Checking a proposed bound for a cluster–Ising model on two triangles that share a side

Each site has a spin ½ with Pauli matrices X, Y, Z, and a string is a product of these. A bound on the lowest eigenvalue E₀ is claimed by adding the numbered lines. Is the proof sound, and is the claim true?
  (a) H = −2X₁Z₂Z₃ − 3Z₁X₂Z₃Z₄ − 2Z₁Z₂X₃Z₄ − 2Z₂Z₃X₄ − Z₁Z₂ − 2Z₁Z₃ − Z₂Z₃ − Z₂Z₄ − 2Z₃Z₄
    (1) −Z₁Z₂ − 2Z₁Z₃ − Z₂Z₃ ≥ −2, as the strings commute, and their product keeps the three terms from all being negative
    (2) −2X₁Z₂Z₃ ≥ −2
    (3) −2Z₂Z₃X₄ ≥ −2
    (4) −Z₂Z₄ − 3Z₁X₂Z₃Z₄ ≥ −√10, as these anticommute
    (5) −2Z₁Z₂X₃Z₄ − 2Z₃Z₄ ≥ −2√2, as these anticommute
    Claim: E₀ ≥ −6 − 2√2 − √10
  (b) H = −3X₁Z₂Z₃ − 3Z₁X₂Z₃Z₄ − 3Z₁Z₂X₃Z₄ − Z₂Z₃X₄ − 3Z₁Z₂ − 3Z₁Z₃ − Z₂Z₃ − Z₂Z₄ − Z₃Z₄
    (1) −3Z₁Z₂ − 3Z₁Z₃ − Z₂Z₃ ≥ −5, as one term is frustrated
    (2) −3X₁Z₂Z₃ ≥ −3
    (3) −Z₂Z₃X₄ ≥ −1
    (4) −Z₂Z₄ − 3Z₁X₂Z₃Z₄ ≥ −√10, as these anticommute
    (5) −3Z₁Z₂X₃Z₄ − Z₃Z₄ ≥ −√10, as these anticommute
    Claim: E₀ ≥ −9 − 2√10

Proved bounds are rounded outwards (lower ones down, upper ones up). Percentages come from the rounded numbers as printed.

(a) Line by line:
(1) (−Z₁Z₂)(−Z₁Z₃) = Z₂Z₃, so when the first two terms are negative the third is negative too. The least value is −4, not −2.
(2) (−2X₁Z₂Z₃)² = 4, so the minimum is −2.
(3) (−2Z₂Z₃X₄)² = 4, so the minimum is −2.
(4) (−Z₂Z₄ − 3Z₁X₂Z₃Z₄)² = 10, so the minimum is −√10.
(5) (−2Z₁Z₂X₃Z₄ − 2Z₃Z₄)² = 8, so the minimum is −2√2.
The left sides add up to H. With line (1) corrected, the argument proves only E₀ ≥ −4 − 2 − 2 − √10 − 2√2 = −8 − 2√2 − √10 ≥ −13.9908, against the claimed −6 − 2√2 − √10 ≈ −11.9907.

For an upper bound, start from the state with X₁Z₂Z₃ = Z₂Z₃X₄ = Z₁Z₂X₃Z₄ = Z₁X₂Z₃Z₄ = 1. With c = cos θ and s = sin θ, U = exp(iθG/2) has U†PU = cP + i·sPG if P anticommutes with G. Apply U in turn for
  G = Z₂Y₄, c₁ = 15/17, s₁ = 8/17
  G = Y₁Z₂, c₂ = 15/17, s₂ = 8/17
  G = Z₁Y₂Z₄, c₃ = 12/13, s₃ = 5/13
  G = Z₃Y₄, c₄ = 40/41, s₄ = 9/41
Only products of the fixed strings have nonzero means in the starting state, so ⟨X₁Z₂Z₃⟩ = c₂ = 15/17, ⟨Z₁X₂Z₃Z₄⟩ = c₃c₄ = 480/533, ⟨Z₁Z₂X₃Z₄⟩ = c₁c₂c₃ = 2700/3757, ⟨Z₂Z₃X₄⟩ = c₁c₄ − s₁s₃s₄ = 7440/9061, ⟨Z₁Z₂⟩ = s₂s₃ = 40/221, ⟨Z₁Z₃⟩ = s₂ = 8/17, ⟨Z₂Z₃⟩ = s₃ = 5/13, ⟨Z₂Z₄⟩ = s₁s₃c₄ + c₁s₄ = 3355/9061, ⟨Z₃Z₄⟩ = s₁c₄ + c₁s₃s₄ = 4835/9061. This gives ⟨H⟩ = −2·(15/17) − 3·(480/533) − 2·(2700/3757) − 2·(7440/9061) − 40/221 − 2·(8/17) − 5/13 − 3355/9061 − 2·(4835/9061) ≤ −10.4901. That does not contradict the claim.

On any set of mutually anticommuting strings P, Σ⟨P⟩² ≤ 1, because the operator Σ⟨P⟩P has the mean Σ⟨P⟩² and squares to that same number. These inequalities can be added with weights. The weighted sets
  3 × {X₁Z₂Z₃, Z₁Z₃}
  1 × {Z₂Z₃X₄, Z₂Z₄}
  1 × {Z₁Z₂X₃Z₄, Z₁Z₃}
  2 × {Z₂Z₃X₄, Z₃Z₄}
  2 × {Z₁Z₂X₃Z₄, Z₃Z₄}
  2 × {Z₁X₂Z₃Z₄, Z₁Z₂}
  2 × {Z₁X₂Z₃Z₄, Z₂Z₃}
  1 × {Z₁X₂Z₃Z₄, Z₂Z₄}
add up to 3⟨X₁Z₂Z₃⟩² + 5⟨Z₁X₂Z₃Z₄⟩² + 3⟨Z₁Z₂X₃Z₄⟩² + 3⟨Z₂Z₃X₄⟩² + 2⟨Z₁Z₂⟩² + 4⟨Z₁Z₃⟩² + 2⟨Z₂Z₃⟩² + 2⟨Z₂Z₄⟩² + 4⟨Z₃Z₄⟩² ≤ 14. By Cauchy–Schwarz, with each squared coupling divided by its coefficient in that sum,
  ⟨H⟩² ≤ 14·(4/3 + 9/5 + 4/3 + 4/3 + 1/2 + 4/4 + 1/2 + 1/2 + 4/4) = 651/5,
so E₀ ≥ −11.4106. The claim is true, though its proof was not sound.

Hence −11.4106 ≤ E₀ ≤ −10.4901, a gap of 8.8% of the trial energy's depth below the spectrum's mean (at 0). Numerically (uncertified) E₀ ≈ −10.6695, so the lower bound has 81% of the slack.

(b) Line by line:
(1) (−Z₁Z₂)(−Z₁Z₃) = Z₂Z₃, so when the first two terms are negative the third is negative too. The least value is −7, not −5.
(2) (−3X₁Z₂Z₃)² = 9, so the minimum is −3.
(3) (−Z₂Z₃X₄)² = 1, so the minimum is −1.
(4) (−Z₂Z₄ − 3Z₁X₂Z₃Z₄)² = 10, so the minimum is −√10.
(5) (−3Z₁Z₂X₃Z₄ − Z₃Z₄)² = 10, so the minimum is −√10.
The left sides add up to H. With line (1) corrected, the argument proves only E₀ ≥ −7 − 3 − 1 − √10 − √10 = −11 − 2√10 ≥ −17.3246, against the claimed −9 − 2√10 ≈ −15.3246.

For an upper bound, start from the state with X₁Z₂Z₃ = Z₂Z₃X₄ = Z₁Z₂X₃Z₄ = Z₁X₂Z₃Z₄ = 1. Apply U in turn for
  G = Y₁Z₂, c₁ = 15/17, s₁ = 8/17
  G = Y₂Z₃Z₄, c₂ = 15/17, s₂ = 8/17
  G = Z₃Y₄, c₃ = 24/25, s₃ = 7/25
  G = Z₁Y₃Z₄, c₄ = 24/25, s₄ = 7/25
Then ⟨X₁Z₂Z₃⟩ = c₁c₂ = 225/289, ⟨Z₁X₂Z₃Z₄⟩ = c₂c₃c₄ = 1728/2125, ⟨Z₁Z₂X₃Z₄⟩ = c₁c₄ − s₁s₂s₄ = 5672/7225, ⟨Z₂Z₃X₄⟩ = c₃ = 24/25, ⟨Z₁Z₂⟩ = s₂ = 8/17, ⟨Z₁Z₃⟩ = s₁c₄ + c₁s₂s₄ = 4104/7225, ⟨Z₂Z₃⟩ = s₁s₂c₄ + c₁s₄ = 3321/7225, ⟨Z₂Z₄⟩ = s₃ = 7/25, ⟨Z₃Z₄⟩ = s₁s₂s₃c₄ + c₁s₃s₄ = 23247/180625. This gives ⟨H⟩ = −3·(225/289) − 3·(1728/2125) − 3·(5672/7225) − 24/25 − 3·(8/17) − 3·(4104/7225) − 3321/7225 − 7/25 − 23247/180625 ≤ −12.0745. That does not contradict the claim.

The weighted sets
  4 × {X₁Z₂Z₃, Z₁Z₂}
  4 × {X₁Z₂Z₃, Z₁Z₃}
  3 × {Z₂Z₃X₄, Z₂Z₄}
  5 × {Z₁Z₂X₃Z₄, Z₁Z₃}
  3 × {Z₁Z₂X₃Z₄, Z₃Z₄}
  5 × {Z₁X₂Z₃Z₄, Z₁Z₂}
  3 × {Z₁X₂Z₃Z₄, Z₂Z₃}
add up to 8⟨X₁Z₂Z₃⟩² + 8⟨Z₁X₂Z₃Z₄⟩² + 8⟨Z₁Z₂X₃Z₄⟩² + 3⟨Z₂Z₃X₄⟩² + 9⟨Z₁Z₂⟩² + 9⟨Z₁Z₃⟩² + 3⟨Z₂Z₃⟩² + 3⟨Z₂Z₄⟩² + 3⟨Z₃Z₄⟩² ≤ 27. By Cauchy–Schwarz,
  ⟨H⟩² ≤ 27·(9/8 + 9/8 + 9/8 + 1/3 + 9/9 + 9/9 + 1/3 + 1/3 + 1/3) = 1449/8,
so E₀ ≥ −13.4583. The claim is true, though its proof was not sound.

Hence −13.4583 ≤ E₀ ≤ −12.0745, a gap of 11% of the trial energy's depth below the spectrum's mean (at 0). Numerically E₀ ≈ −12.4298, so the lower bound has 74% of the slack.